From DQ towards DQG, one inequality at a time: the 2-fluoroallyl radical (C₃H₄F) with C2–F at 2.3 Å, (5e, 5o)

The model geometry is planar C2v, with these bond lengths in Å: C1–C2, C2–C3 1.38; C2–F 1.34; C1–H1, C3–H4 1.09; C1–H2, C3–H3 1.08. Angles: C3–C2–C1 126°, H1–C1–C2 121°, H2–C1–C2 120°. Dihedral: C3–C2–C1–H1 180°. From there C2–F is set to 2.3 Å, the pieces moving rigidly. H is the Coulomb Hamiltonian of 5 electrons in the 5 natural orbitals of a ²A₂ CASSCF/6-31G solution, with 13 inner orbitals (7 a₁, 1 b₁, 5 b₂) kept full. This finite model is defined by its integrals in double precision, and its lower bounds say nothing about the continuum.

Orbitals (C2v labels; main atomic weights):
1 (b₁): π(C–C); C1/C3 2p 50%, C2 2p 50%
2 (a₁): σ(C2–F); F 2p 63%, C2 2p 29%
3 (a₂): nonbonding π; C1/C3 2p 99%
4 (a₁): σ*(C2–F); C2 2p 45%, F 2p 37%
5 (b₁): π*(C–C); C2 2p 50%, C1/C3 2p 50%

The determinant Φ with occupations |22100⟩ and unpaired spins up lies at −215.0351 hartree. E is H's lowest doublet eigenvalue, in millihartree (mEh) from there, and −E will be called the correlation energy. Starting from the DQ lower bound, how much does each short violated inequality of type G buy?

Energy bounds are rounded outwards (lower ones down, upper ones up). The gaps and percentages that follow come from the printed numbers.

⟨H⟩ is linear in the one- and two-electron density matrices (the moments), so its minimum under conditions that every state obeys is a lower bound, here certified in interval arithmetic. The minimizing moments are called the optimum. With annihilators a, occupations n = a†a and their total N, ⟨B†B⟩ ≥ 0 for any linear combination B of monomials aa (D), a†a† (Q) or a†a (G). With S_z = S = 1/2, the sum rules are ⟨X(N↑ − 3)⟩ = ⟨X(N↓ − 2)⟩ = ⟨XS₊⟩ = 0 for X = 1 or a†a.

Full CI (19 ²A₂ functions) gives a state Ψ with the leading weights |22100⟩ 0.755, |20120⟩ 0.153, |12101⟩ 0.050, |02102⟩ 0.018, |10121⟩ 0.010, |11111⟩ 0.0067 and occupations 1.888, 1.656, 1.000, 0.344, 0.111. Ψ proves E ≤ −158.69 and is numerically exact, so a lower bound's gap to that is its own slack. DQ gives E ≥ −226.1, a gap of 42% of the correlation energy, and DQG gives E ≥ −162.92 (2.7%, in 0.07 s). Each step below finds a few monomials that expose a violation in the last optimum, imposes the condition on all their combinations (a small block of its matrix), and minimizes again. Progress is given as a share of the way from DQ to DQG. Moments are uncertified, and those of the DQ optimum include the occupations 1.768, 1.592, 1.000, 0.408, 0.232.

Step 1. The optimum violates G on orbitals 1 [π(C–C)], 2 [σ(C2–F)], 4 [σ*(C2–F)] and 5 [π*(C–C)]. Take B₁ = a†₄↓a₂↓, B₂ = a†₂↑a₄↑ and B₃ = a†₁↑a₅↑.
rounded mean of | Ψ | DQ
B₁†B₁ = n₂↓(1−n₄↓) = n₂↓ − n₂↓n₄↓ | 0.825 | 0.796
B₂†B₂ = (1−n₂↑)n₄↑ = n₄↑ − n₂↑n₄↑ | 0.169 | 0.204
B₃†B₃ = (1−n₁↑)n₅↑ = n₅↑ − n₁↑n₅↑ | 0.034 | 0.083
B₁†B₂ = a†₂↓a₄↓a†₂↑a₄↑ = a†₂↑a†₂↓a₄↓a₄↑ | −0.371 | −0.375
B₁†B₃ = a†₂↓a₄↓a†₁↑a₅↑ = −a†₁↑a†₂↓a₅↑a₄↓ | 0.035 | 0.255
B₂†B₃ = a†₄↑a₂↑a†₁↑a₅↑ = −a†₁↑a†₄↑a₅↑a₂↑ | −0.021 | 0.033
For B = B₁ + B₂ − B₃, the last column gives ⟨B†B⟩ = 0.796 + 0.204 + 0.083 − 2×0.375 − 2×0.255 − 2×0.033 = −0.243, against 0.258 in Ψ. Then E ≥ −221.3, up by 4.8, and 7.6% of the way.

Step 2. The optimum violates G on orbitals 1 [π(C–C)], 2 [σ(C2–F)], 4 [σ*(C2–F)] and 5 [π*(C–C)]. Take B₁ = a†₄↑a₂↑, B₂ = a†₂↓a₄↓ and B₃ = a†₁↑a₅↑.
rounded mean of | Ψ | after step 1
B₁†B₁ = n₂↑(1−n₄↑) = n₂↑ − n₂↑n₄↑ | 0.825 | 0.785
B₂†B₂ = (1−n₂↓)n₄↓ = n₄↓ − n₂↓n₄↓ | 0.169 | 0.211
B₃†B₃ = (1−n₁↑)n₅↑ = n₅↑ − n₁↑n₅↑ | 0.034 | 0.091
B₁†B₂ = a†₂↑a₄↑a†₂↓a₄↓ = a†₂↑a†₂↓a₄↓a₄↑ | −0.371 | −0.350
B₁†B₃ = a†₂↑a₄↑a†₁↑a₅↑ = −a†₁↑a†₂↑a₅↑a₄↑ | −0.007 | 0.244
B₂†B₃ = a†₄↓a₂↓a†₁↑a₅↑ = −a†₁↑a†₄↓a₅↑a₂↓ | 0.005 | 0.110
For B = B₁ + B₂ − B₃, the last column gives ⟨B†B⟩ = 0.785 + 0.211 + 0.091 − 2×0.350 − 2×0.244 − 2×0.110 = −0.321, against 0.290 in Ψ. Then E ≥ −214.8, up by 6.5, and 18% of the way.

Step 3. The optimum violates G on orbitals 1 [π(C–C)], 2 [σ(C2–F)], 4 [σ*(C2–F)] and 5 [π*(C–C)]. Take B₁ = a†₄↑a₁↓ and B₂ = a†₂↑a₅↓.
rounded mean of | Ψ | after step 2
B₁†B₁ = n₁↓(1−n₄↑) = n₁↓ − n₁↓n₄↑ | 0.764 | 0.779
B₂†B₂ = (1−n₂↑)n₅↓ = n₅↓ − n₂↑n₅↓ | 0.006 | 0.056
B₁†B₂ = a†₁↓a₄↑a†₂↑a₅↓ = a†₁↓a†₂↑a₅↓a₄↑ | −0.035 | −0.330
In the last column the cross term's size exceeds the Cauchy–Schwarz limit √(0.779×0.056) = 0.209. For B = B₁ + 2B₂, ⟨B†B⟩ = 0.779 + 4×0.056 − 4×0.330 = −0.317, against 0.648 in Ψ. Then E ≥ −211.2, up by 3.6, and 24% of the way.

Step 4. The optimum violates G on orbitals 2 [σ(C2–F)], 3 [nonbonding π] and 4 [σ*(C2–F)]. Take B₁ = a†₃↑a₂↓ and B₂ = a†₃↑a₄↓.
rounded mean of | Ψ | after step 3
B₁†B₁ = n₂↓(1−n₃↑) = n₂↓ − n₂↓n₃↑ | 0.033 | 0.023
B₂†B₂ = (1−n₃↑)n₄↓ = n₄↓ − n₃↑n₄↓ | 0.007 | 0.010
B₁†B₂ = (1 − n₃↑)a†₂↓a₄↓ | −0.002 | −0.060
In the last column the cross term's size exceeds the Cauchy–Schwarz limit √(0.023×0.010) = 0.015. For B = B₁ + B₂, ⟨B†B⟩ = 0.023 + 0.010 − 2×0.060 = −0.087, against 0.036 in Ψ. Then E ≥ −210.2, up by 1.0, and 25% of the way.

Step 5. The optimum violates G on orbitals 1 [π(C–C)], 2 [σ(C2–F)], 4 [σ*(C2–F)] and 5 [π*(C–C)]. Take B₁ = a†₄↑a₂↑, B₂ = a†₂↓a₄↓ and B₃ = a†₁↓a₅↓.
rounded mean of | Ψ | after step 4
B₁†B₁ = n₂↑(1−n₄↑) = n₂↑ − n₂↑n₄↑ | 0.825 | 0.815
B₂†B₂ = (1−n₂↓)n₄↓ = n₄↓ − n₂↓n₄↓ | 0.169 | 0.185
B₃†B₃ = (1−n₁↓)n₅↓ = n₅↓ − n₁↓n₅↓ | 0.034 | 0.076
B₁†B₂ = a†₂↑a₄↑a†₂↓a₄↓ = a†₂↑a†₂↓a₄↓a₄↑ | −0.371 | −0.354
B₁†B₃ = a†₂↑a₄↑a†₁↓a₅↓ = −a†₁↓a†₂↑a₅↓a₄↑ | 0.035 | 0.220
B₂†B₃ = a†₄↓a₂↓a†₁↓a₅↓ = −a†₁↓a†₄↓a₅↓a₂↓ | −0.022 | 0.023
For B = B₁ + 2B₂ − 2B₃, the last column gives ⟨B†B⟩ = 0.815 + 4×0.185 + 4×0.076 − 4×0.354 − 4×0.220 − 8×0.023 = −0.621, against 0.189 in Ψ. Then E ≥ −206.5, up by 3.7, and 31% of the way.

Step 6. The optimum violates G on orbitals 1 [π(C–C)], 2 [σ(C2–F)], 4 [σ*(C2–F)] and 5 [π*(C–C)]. Take B₁ = a†₄↓a₂↓, B₂ = a†₂↑a₄↑ and B₃ = a†₁↓a₅↓.
rounded mean of | Ψ | after step 5
B₁†B₁ = n₂↓(1−n₄↓) = n₂↓ − n₂↓n₄↓ | 0.825 | 0.804
B₂†B₂ = (1−n₂↑)n₄↑ = n₄↑ − n₂↑n₄↑ | 0.169 | 0.186
B₃†B₃ = (1−n₁↓)n₅↓ = n₅↓ − n₁↓n₅↓ | 0.034 | 0.086
B₁†B₂ = a†₂↓a₄↓a†₂↑a₄↑ = a†₂↑a†₂↓a₄↓a₄↑ | −0.371 | −0.336
B₁†B₃ = a†₂↓a₄↓a†₁↓a₅↓ = −a†₁↓a†₂↓a₅↓a₄↓ | −0.007 | 0.239
B₂†B₃ = a†₄↑a₂↑a†₁↓a₅↓ = −a†₁↓a†₄↑a₅↓a₂↑ | 0.005 | 0.045
For B = B₁ + 2B₂ − 2B₃, the last column gives ⟨B†B⟩ = 0.804 + 4×0.186 + 4×0.086 − 4×0.336 − 4×0.239 − 8×0.045 = −0.768, against 0.141 in Ψ. Then E ≥ −201.9, up by 4.6, and 38% of the way.

Step 7. The optimum violates G on orbitals 2 [σ(C2–F)], 3 [nonbonding π] and 4 [σ*(C2–F)]. Take B₁ = a†₂↑a₃↓ and B₂ = a†₄↑a₃↓.
rounded mean of | Ψ | after step 6
B₁†B₁ = (1−n₂↑)n₃↓ = n₃↓ − n₂↑n₃↓ | 0.007 | 0.023
B₂†B₂ = n₃↓(1−n₄↑) = n₃↓ − n₃↓n₄↑ | 0.033 | 0.019
B₁†B₂ = −n₃↓a†₄↑a₂↑ | −0.002 | −0.074
In the last column the cross term's size exceeds the Cauchy–Schwarz limit √(0.023×0.019) = 0.021. For B = B₁ + B₂, ⟨B†B⟩ = 0.023 + 0.019 − 2×0.074 = −0.106, against 0.036 in Ψ. Then E ≥ −200.2, up by 1.7, and 41% of the way.

Step 8. The optimum violates G on orbitals 1 [π(C–C)] and 2 [σ(C2–F)]. For B = a†₁↑a₂↓, B†B = (1−n₁↑)n₂↓ = n₂↓ − n₁↑n₂↓ has the mean 0.026 in Ψ, but −0.028 in that optimum. Then E ≥ −200.0, up by 0.2, and 41% of the way.

Step 9. The optimum violates G on orbitals 1 [π(C–C)], 3 [nonbonding π] and 5 [π*(C–C)]. Take B₁ = a†₅↑a₁↓, B₂ = a†₃↑a₃↓ and B₃ = a†₁↑a₅↓.
rounded mean of | Ψ | after step 8
B₁†B₁ = n₁↓(1−n₅↑) = n₁↓ − n₁↓n₅↑ | 0.912 | 0.837
B₂†B₂ = (1−n₃↑)n₃↓ = n₃↓ − n₃↑n₃↓ | 0.042 | 0.083
B₃†B₃ = (1−n₁↑)n₅↓ = n₅↓ − n₁↑n₅↓ | 0.024 | 0.072
B₁†B₂ = a†₁↓a₅↑a†₃↑a₃↓ = −a†₁↓a†₃↑a₅↑a₃↓ | 0.190 | 0.224
B₁†B₃ = a†₁↓a₅↑a†₁↑a₅↓ = −a†₁↑a†₁↓a₅↓a₅↑ | 0.142 | 0.228
B₂†B₃ = a†₃↓a₃↑a†₁↑a₅↓ = −a†₁↑a†₃↓a₅↓a₃↑ | 0.031 | −0.022
For B = B₁ − 2B₂ − 2B₃, the last column gives ⟨B†B⟩ = 0.837 + 4×0.083 + 4×0.072 − 4×0.224 − 4×0.228 − 8×0.022 = −0.527, against 0.096 in Ψ. Then E ≥ −198.7, up by 1.3, and 43% of the way.

Step 10. The optimum violates G on orbitals 4 [σ*(C2–F)] and 5 [π*(C–C)]. For B = a†₄↑a₅↓, B†B = (1−n₄↑)n₅↓ = n₅↓ − n₄↑n₅↓ has the mean 0.027 in Ψ, but −0.025 in that optimum. Then E ≥ −198.4, up by 0.3, and 44% of the way.

Some later steps, taken in the same way:
step | type | the block's lowest eigenvalue | E ≥ | of the way | gap over −E
15 | G | −0.022 | −196.0 | 48% | 24%
20 | G | −0.011 | −195.3 | 49% | 23%
30 | G | −0.0064 | −194.7 | 50% | 23%
40 | G | −0.000002 | −194.5 | 50% | 23%

At step 10, withdrawing the block of step 1, 2, 3, 4, 5, 6, 7, 8, 9 or 10 would cost 7.5, 7.9, 0.3, 1.6, 6.7, 6.6, 1.8, 0.1, 1.5 or 0.3 mEh. After step 40, the whole matrix still has an eigenvalue of −0.25 in G.